Random pinning in a harmonic chain of linked squares: the zero-point energy

Atoms of mass 1 (A) and 1/2 (B) on the infinite chain of linked squares (rings ABAB, each joined to the next by a link between A sites) have one displacement x each. An A site (1/2 of all) has 2 ring bonds and 1 link bond, and a B site has 2 ring bonds. A bond costs ½K(x_i − x_j)², with K = 10 (ring) and 1 (link), and each B site has a tether 20x². Independently, with probability 1/3, each tether has its stiffness multiplied by 16.
Bound the quantum ground-state energy per atom, e, with ħ = 1.

Bounds and ranges, including those in percent, are rounded outwards (lower ends down, upper ends up). Gaps and other percentages come from the printed bounds.

Let ξ = 1 or 16 be the factor on a tether's stiffness, so that ξ_k = ⟨ξᵏ⟩ = 6, 86, 1366, 21846. With D the force-constant matrix in mass-weighted coordinates, e = ½ tr √D per atom. This is 3.812295 to 3.812296 if every ξ = 1, and 10.220863 to 10.220864 if every ξ = 16. It is jointly concave in the ξ's and, as a trace norm, jointly convex in their square roots. By Jensen's inequality, the uniform crystal with ξ = 6 gives e ≤ 6.829, and that with ξ = 4 = ⟨√ξ⟩² gives e ≥ 5.863. Raising one ξ lowers D^(−1/2), and with it the slope of e in any other, so e is also concave in the probability. Two pure domains thus give e ≥ 2/3 × 3.812295 + 1/3 × 10.220863 ≥ 5.948.

At most μ₀ = 1 mode per atom can have ω > 0. The moments μ_k = tr Dᵏ per atom are sums over closed walks on the atoms. Staying has the weight 21/m on A and (20 + 40ξ)/m on B, and stepping along a bond −K/m. Using one tether j times brings a factor ξ_j:
μ₁ = 61/2 + 40ξ₁ = 541/2
μ₂ = 1421 + 3200ξ₁ + 3200ξ₂ = 295821
μ₃ = 73262 + 240000ξ₁ + 384000ξ₂ + 256000ξ₃ = 384233262
μ₄ = 4004164 + 16704000ξ₁ + 35840000ξ₂ + 40960000ξ₃ + 20480000ξ₄ = 506543908164

Now 2e sums ω over the modes, and μ_k sums ω²ᵏ. By Hölder's inequality, e ≤ ½√(μ₀μ₁) ≤ 8.2235 and e ≥ ½√(μ₁³/μ₂) ≥ 4.0898. Polynomials that are nonnegative for ω ≥ 0 and have no odd power beyond ω, summed over the modes, do better:
(ω − 8)²(ω − 36)²(ω² + 88ω + 2224) = ω⁶ − 3008ω⁴ + 3439360ω² − 49065984ω + 184467456 ≥ 0, so 98131968e ≤ 184467456μ₀ + 3439360μ₁ − 3008μ₂ + μ₃, or e ≤ 6.2082.
ω(ω − 10)²(ω − 36)²(619ω³ + 56948ω² + 1723084ω + 17520480) = 619ω⁸ − 1760648ω⁶ + 1468886704ω⁴ − 356966611200ω² + 2270654208000ω ≥ 0, so 4541308416000e ≥ 356966611200μ₁ − 1468886704μ₂ + 1760648μ₃ − 619μ₄, or e ≥ 5.5007.

Such polynomials with n double roots need the moments up to μ_2n, and the best roots are Gauss nodes. The moments are exact, from an expansion in the fluctuations of ξ with the listed number of terms.
n | μ_2n/μ_(2n−1) | terms | e ≥ | e ≤ | gap/upper bound | seconds from n − 1 to n
2 | 1320 | 18 | 5.519 | 6.203 | 11% | 0.001
3 | 1320 | 34 | 5.9354 | 5.9518 | 0.28% | 0.001
4 | 1320 | 60 | 5.9379 | 5.9510 | 0.22% | 0.001
5 | 1320 | 102 | 5.9439 | 5.9501 | 0.10% | 0.002
6 | 1320 | 167 | 5.949115 | 5.949259 | 0.0024% | 0.002
8 | 1320 | 419 | 5.949194 | 5.949253 | 0.00099% | 0.002
9 | 1320 | 637 | 5.949247 | 5.949249 | 0.000034% | 0.003
In all, 5.949247 ≤ e ≤ 5.949249.

The random mixture lies 0.012% to 0.013% above two pure domains. At other probabilities, with n = 15:
probability | μ₁ | μ₂ | e ≥ | e ≤ | excess over domains
0.1 | 130.5 | 94221 | 4.453461 | 4.453462 | 0.006% to 0.007%
0.25 | 220.5 | 223821 | 5.415081 | 5.415082 | 0.011% to 0.012%
0.5 | 370.5 | 439821 | 7.017437 | 7.017438 | 0.012% to 0.013%
0.75 | 520.5 | 655821 | 8.619365 | 8.619366 | 0.007% to 0.008%
0.9 | 610.5 | 785421 | 9.580315 | 9.580316 | 0.003% to 0.004%